Ground-state conditions on ⟨X⟩ for the mixed-field Ising antiferromagnet on a planar tiling (3.5.3.5; 3.5.4.5; 4.5.4.5), J = (1, 1, 0.3), g = 0.8, h = 2.5

Spins 1/2 with Pauli matrices X, Y, Z sit on an infinite planar tiling with the polygons (3.5.3.5; 3.5.4.5; 4.5.4.5) around its vertices. Its 2D cell has five sites (A1, A2, B1, B2, C), and B2(1,0) is B2 shifted by (1,0) cells. Each cell's ten bonds form three symmetry classes:
class 1, J₁ = 1: A1–B1, A1–B2(1,0), A2–B1, A2–B2 (making chains)
class 2, J₂ = 1: B1–B2, B1–B2(1,0) (making chains)
class 3, J₃ = 0.3: A1–C(0,−1), A1–C(1,−1), A2–C, A2–C(−1,0) (making one-dimensional strands)
H = Σ J ZᵢZⱼ − h Σ Xᵢ − g Σ Zᵢ counts each bond once, with g = 0.8 and h = 2.5. Bound x(A), the mean of ⟨X⟩ over the A sites, from both sides, for every periodic state that has the least energy per site, e.

Bounds and ranges are rounded outwards (lower ends down, upper ends up). Widths and percentages come from the printed numbers.

Let z₁, z₂, z₃ be the means of ⟨ZZ⟩ over each class, x(A), x(B), x(C) those of ⟨X⟩ over each letter's sites and m(A), m(B), m(C) those of ⟨Z⟩ over each letter's sites. Then e = 0.8 z₁ + 0.4 z₂ + 0.24 z₃ − x(A) − x(B) − 0.5 x(C) − 0.32 m(A) − 0.32 m(B) − 0.16 m(C). A ground state is stationary, ⟨[H, O]⟩ = 0 for any local O. It is also stable, ⟨P†[H, P]⟩ ≥ 0, as no local operator P can lower its energy (Bratteli–Kishimoto–Robinson). Both conditions are linear in the state, so they survive averaging over symmetries.

Call A1 site 0 and its neighbours B1, B2(1,0), C(0,−1), C(1,−1) sites 1 to 4. Then
  [H, Z₀]/2i = 2.5 Y₀
  [H, Y₀]/2i = 0.8 X₀ − 2.5 Z₀ − X₀Z₁ − X₀Z₂ − 0.3 X₀Z₃ − 0.3 X₀Z₄
For P = aZ₀ + ibY₀, stability reads a²(2.5 x(A)) + 2ab(2.5) + b²(0.8 m(A) + 2.5 x(A) − 2z₁ − 0.6 z₃) ≥ 0 for all real a and b. In particular a = ±b gives 5x(A) + 0.8 m(A) − 2z₁ − 0.6 z₃ + 5 ≥ 0 and 5x(A) + 0.8 m(A) − 2z₁ − 0.6 z₃ − 5 ≥ 0.
Stationarity of Y₀Z₁, with equivalent strings merged, is
  −x(A) + 0.8 ⟨X₀Z₁⟩ + 2.5 ⟨Y₀Y₁⟩ − 2.5 z₁ − ⟨X₀Z₁Z₂⟩ − 0.3 ⟨X₀Z₁Z₃⟩ − 0.3 ⟨X₀Z₁Z₄⟩ = 0.

Any state bounds e from above. These repeat a unit along the given cell vectors, perhaps with commuting or disjoint gates on top, so that interval arithmetic can evaluate them on the infinite lattice.
optimized unit | repeated by | e ≤
five unentangled spins | (1,0) (0,1) | −2.5633
five spins with 10 commuting gates exp(−iθSᶻSᶻ), one a bond, in local axes | (1,0) (0,1) | −2.6615
one 15-site cluster | (3,0) (1,−1) | −2.6524
one 15-site cluster joined by two 4-site and one 3-site gate | (3,0) (1,−1) | −2.6636

The matrix ⟨P†Q⟩ over any list of operators is positive semidefinite in every state. A ground state averaged over symmetries keeps its energy, so entries can be equated under translations and 4 point operations, and many vanish or coincide by spin symmetries and time reversal. Optimizing over the remaining entries, or moments, is a semidefinite program, whose dual certificate is verified in interval arithmetic. Lists are centred on A1, B1 and C, with 1 included, and reach is the sum of an operator's sites' distances from the centre, in bonds. This positivity uses X, Y, Z to reach 2 (42+39+45); H's own bond strings to reach 4 (19+18+22); other Pauli strings on bonds to reach 2 (40+48+32). Stability uses X, Y, Z to reach 1 (15+15+15); bond strings to reach 1 (36+36+36). The equations come from those short products O of two listed operators whose commutator needs no new moment. Each row minimizes and maximizes x(A), and also e where no trial energy is assumed.
row | constraints | moments | equations | x(A) | width, of the possible 2 | e | seconds for x(A)
1 | positivity, and e at most the unentangled state's | 1206 | 0 | 0.747 to 1.000 | 13% | ≥ −2.6661 | 2
2 | positivity, and e at most the best trial state's | 1206 | 0 | 0.936 to 0.972 | 1.8% | ≥ −2.6661 | 2
3 | positivity and stationarity, with no trial state | 1206 | 66 | −0.959 to 0.964 | 96% | −2.6661 to 3.1165 | 2
4 | row 3, and stability for P on one site | 1206 | 66 | 0.904 to 0.960 | 2.8% | −2.6661 to −2.5682 | 2
5 | row 3, and stability for sums of one-site operators | 1206 | 66 | 0.949 to 0.958 | 0.45% | −2.6661 to −2.6502 | 2
6 | row 5, with bond strings in those sums | 1492 | 138 | 0.955 to 0.958 | 0.15% | −2.6661 to −2.6642 | 5
7 | row 6 without stationarity | 1492 | 0 | 0.954 to 0.959 | 0.25% | −2.6661 to −2.6639 | 5
8 | row 6, and e at most the best trial state's | 1492 | 138 | 0.955 to 0.958 | 0.15% | ≥ −2.6661 | 5
9 | row 8 with longer lists | 3520 | 558 | 0.956 to 0.958 | 0.10% | ≥ −2.6659 | 48

Row 9 takes X, Y, Z to reach 2 (42+39+45) for stability. The trial energy alone (row 2) leaves a window of 0.036, stability and stationarity alone (row 6) leave 0.003, and together (row 8) they leave 0.003. With no wavefunction at all, the conditions prove e ≤ −2.6642, which beats every trial state here.

The rows' certificates aren't printed. Row 9 gives the best lower bound on e, and row 6 the best upper one. So −2.6659 ≤ e ≤ −2.6642. Diagonalizing 10 sites with periods (2,0) (1,−1) gives an uncertified −2.6667, which the lower bound rules out for the infinite lattice.
The result is 0.956 ≤ x(A) ≤ 0.958, from row 9. The unentangled state has 0.982, which is ruled out, and the best trial state has 0.958. Row 8 also bounds other symmetry-averaged means:
mean | proved range
z₁ | −0.131 to −0.125
z₂ | −0.154 to −0.137
z₃ | −0.023 to −0.014
ZZ on A1–B2 (2 steps apart) | 0.034 to 0.054
ZZ on A1–A2(1,−1) (2 steps apart) | 0.008 to 0.065
ZZ on A1–B1(−1,0) (3 steps apart) | −0.029 to 0.035

At other fields, row 6 needs no trial state to give:
h | x(A) | e | width of e's range, relative to its lower end
1 | 0.770 to 0.879 | −1.3016 to −1.2693 | 2.5%
1.5 | 0.899 to 0.918 | −1.7348 to −1.7245 | 0.59%
2 | 0.937 to 0.943 | −2.1940 to −2.1900 | 0.18%
3 | 0.966 to 0.968 | −3.1456 to −3.1445 | 0.035%
3.5 | 0.973 to 0.975 | −3.6298 to −3.6292 | 0.017%
4.5 | 0.982 to 0.983 | −4.6070 to −4.6067 | 0.0065%